Temple's inequality by Wick ordering in three dimensions

(a) A particle in three dimensions has H = −∇² + V with V = x⁴ + y⁴/4 + y²z²/2 − x²y/4 + x² + z² (ħ²/2m = 1). E₀ is its lowest energy. Enclose E₀ from the mean and variance of H in a Gaussian.
(b) As in (a), with V = x⁴ + y⁴/4 + y²z²/2 − x²y/4 + x² + y² + z².
(c) As in (a), with V = x⁴ + y⁴/4 + y²z²/2 − x²y/4 + x² + 4y² + z².

Bounds are rounded outwards (lower ones down, upper ones up), and energy variances are rounded up. Gaps and percentages come from the rounded numbers as printed.

(a) The ground state is unchanged by every reversal of coordinates that keeps V; let E₁ be the next such level. With V₀ = x² + y² + z²,
  V − V₀ = (x² − y²/20 − 1/8)² + (99/400)(y² − 45/22)² + (1/10)(xy − 5x/4)² + y²z²/2 + 3x²/32 − 185/176
V₀'s first such excited state is the one that grows as y times its Gaussian, at 1 + 1 + 1 + 2 = 5, so E₁ ≥ 5 − 185/176 > 39/10 = ρ. If E₁ ≥ ρ, then (H − E₀)(H − ρ) ≥ 0, so a state of mean energy η < ρ and variance σ² gives Temple's bounds η − σ²/(ρ − η) ≤ E₀ ≤ η.

If a Gaussian φ² gives x the variance α, the Wick powers :x²: = x² − α, :x³: = x³ − 3αx and :x⁴: = x⁴ − 6αx² + 3α² are orthogonal, with ⟨(:xⁿ:)²⟩ = n!αⁿ. Mixed powers are their products. In them, the constant term of Hφ/φ is η and the rest gives σ².

Take φ = e^(−x² − y²/2 − z²/2), with variances (1/4, 1/2, 1/2). Then
  Hφ/φ = x⁴ + y⁴/4 + y²z²/2 − x²y/4 − 3x² − y² + 4
    = :x⁴: + (1/4):y⁴: + (1/2):y²z²: − (1/4):x²y: − (3/2):x²: + (1/4):z²: − (1/16):y: + 13/4
  σ² = (3/32) + (1/4)²(3/2) + (1/2)²(1/4) + (1/4)²(1/16) + (3/2)²(1/8) + (1/4)²(1/2) + (1/16)²(1/2) ≤ 0.569
with 49% of that from :x²:. So η = 13/4 and E₀ ≥ 13/4 − 0.569/(39/10 − 13/4) = 3087/1300 > 2.37.

Take φ = e^(−7x²/8 − y²/2 − 5z²/8), with variances (2/7, 1/2, 2/5). Then
  Hφ/φ = x⁴ + y⁴/4 + y²z²/2 − x²y/4 − 33x²/16 − y² − 9z²/16 + 4
    = :x⁴: + (1/4):y⁴: + (1/2):y²z²: − (1/4):x²y: − (39/112):x²: − (1/20):y²: − (5/16):z²: − (1/14):y: + 2523/784
  σ² = (384/2401) + (1/4)²(3/2) + (1/2)²(4/25) + (1/4)²(4/49) + (39/112)²(8/49) + (1/20)²(1/2) + (5/16)²(8/25) + (1/14)²(1/2) ≤ 0.354
with 45% of that from :x⁴:. So η = 2523/784 and E₀ ≥ 2523/784 − 0.354/(39/10 − 2523/784) > 2.69.

So 2.69 ≤ E₀ ≤ 3.22, a gap of 17% of the zero-point energy. Numerically (uncertified) E₀ ≈ 3.182. On the same scale the lower bounds 2.37 and 2.69 miss it by 26% and 15%, and the upper bounds 3.25 and 3.22 by 2.1% and 1.2%.

(b) With V₀ = x² + 16y²/9 + z²,
  V − V₀ = (x² − y²/8 − 1/8)² + (15/64)(y² − 233/135)² + (1/4)(xy − x/2)² + y²z²/2 + 3x²/16 − 3469/4860
V₀'s first such excited state is the one that grows as y times its Gaussian, at 1 + 4/3 + 1 + 8/3 = 6, so E₁ ≥ 6 − 3469/4860 > 26/5 = ρ.

Take φ = e^(−x² − y²/2 − z²/2), with variances (1/4, 1/2, 1/2). Then
  Hφ/φ = x⁴ + y⁴/4 + y²z²/2 − x²y/4 − 3x² + 4
    = :x⁴: + (1/4):y⁴: + (1/2):y²z²: − (1/4):x²y: − (3/2):x²: + :y²: + (1/4):z²: − (1/16):y: + 15/4
  σ² = (3/32) + (1/4)²(3/2) + (1/2)²(1/4) + (1/4)²(1/16) + (3/2)²(1/8) + (1/2) + (1/4)²(1/2) + (1/16)²(1/2) ≤ 1.07
with 47% of that from :y²:. So η = 15/4 and E₀ ≥ 15/4 − 1.07/(26/5 − 15/4) = 1747/580 > 3.012.

Take φ = e^(−5x²/6 − 2y²/3 − z²/2), with variances (3/10, 3/8, 1/2). Then
  Hφ/φ = x⁴ + y⁴/4 + y²z²/2 − x²y/4 − 16x²/9 − 7y²/9 + 4
    = :x⁴: + (1/4):y⁴: + (1/2):y²z²: − (1/4):x²y: + (1/45):x²: + (5/144):y²: + (3/16):z²: − (3/40):y: + 23323/6400
  σ² = (243/1250) + (1/4)²(243/512) + (1/2)²(9/64) + (1/4)²(27/400) + (1/45)²(9/50) + (5/144)²(9/32) + (3/16)²(1/2) + (3/40)²(3/8) ≤ 0.284
with 68% of that from :x⁴:. So η = 23323/6400 and E₀ ≥ 23323/6400 − 0.284/(26/5 − 23323/6400) > 3.461.

So 3.461 ≤ E₀ ≤ 3.645, a gap of 5.1% of the zero-point energy. Numerically (uncertified) E₀ ≈ 3.6231. On the same scale the lower bounds 3.012 and 3.461 miss it by 17% and 4.5%, and the upper bounds 3.750 and 3.645 by 3.5% and 0.60%.

(c) With V₀ = x² + 4y² + z²,
  V − V₀ = (x² − y/8)² + (1/4)(y² − 1)² + y²z²/2 + 31y²/64 − 1/4
V₀'s first such excited state is the one that grows as x² times its Gaussian, at 1 + 2 + 1 + 2 + 2 = 8, so E₁ ≥ 8 − 1/4 = 31/4 = ρ.

Take φ = e^(−x² − y² − z²/2), with variances (1/4, 1/4, 1/2). Then
  Hφ/φ = x⁴ + y⁴/4 + y²z²/2 − x²y/4 − 3x² + 5
    = :x⁴: + (1/4):y⁴: + (1/2):y²z²: − (1/4):x²y: − (3/2):x²: + (5/8):y²: + (1/8):z²: − (1/16):y: + 291/64
  σ² = (3/32) + (1/4)²(3/32) + (1/2)²(1/16) + (1/4)²(1/32) + (3/2)²(1/8) + (5/8)²(1/8) + (1/8)²(1/2) + (1/16)²(1/4) ≤ 0.457
with 62% of that from :x²:. So η = 291/64 and E₀ ≥ 291/64 − 0.457/(31/4 − 291/64) > 4.404.

Take φ = e^(−7x²/8 − 9y²/8 − z²/2), with variances (2/7, 2/9, 1/2). Then
  Hφ/φ = x⁴ + y⁴/4 + y²z²/2 − x²y/4 − 33x²/16 − 17y²/16 + 5
    = :x⁴: + (1/4):y⁴: + (1/2):y²z²: − (1/4):x²y: − (39/112):x²: − (23/48):y²: + (1/9):z²: − (1/14):y: + 11939/2646
  σ² = (384/2401) + (1/4)²(128/2187) + (1/2)²(4/81) + (1/4)²(16/441) + (39/112)²(8/49) + (23/48)²(8/81) + (1/9)²(1/2) + (1/14)²(2/9) ≤ 0.228
with 70% of that from :x⁴:. So η = 11939/2646 and E₀ ≥ 11939/2646 − 0.228/(31/4 − 11939/2646) > 4.441.

So 4.441 ≤ E₀ ≤ 4.513, a gap of 1.6% of the zero-point energy. Numerically (uncertified) E₀ ≈ 4.4930. On the same scale the lower bounds 4.404 and 4.441 miss it by 2.0% and 1.2%, and the upper bounds 4.547 and 4.513 by 1.2% and 0.45%.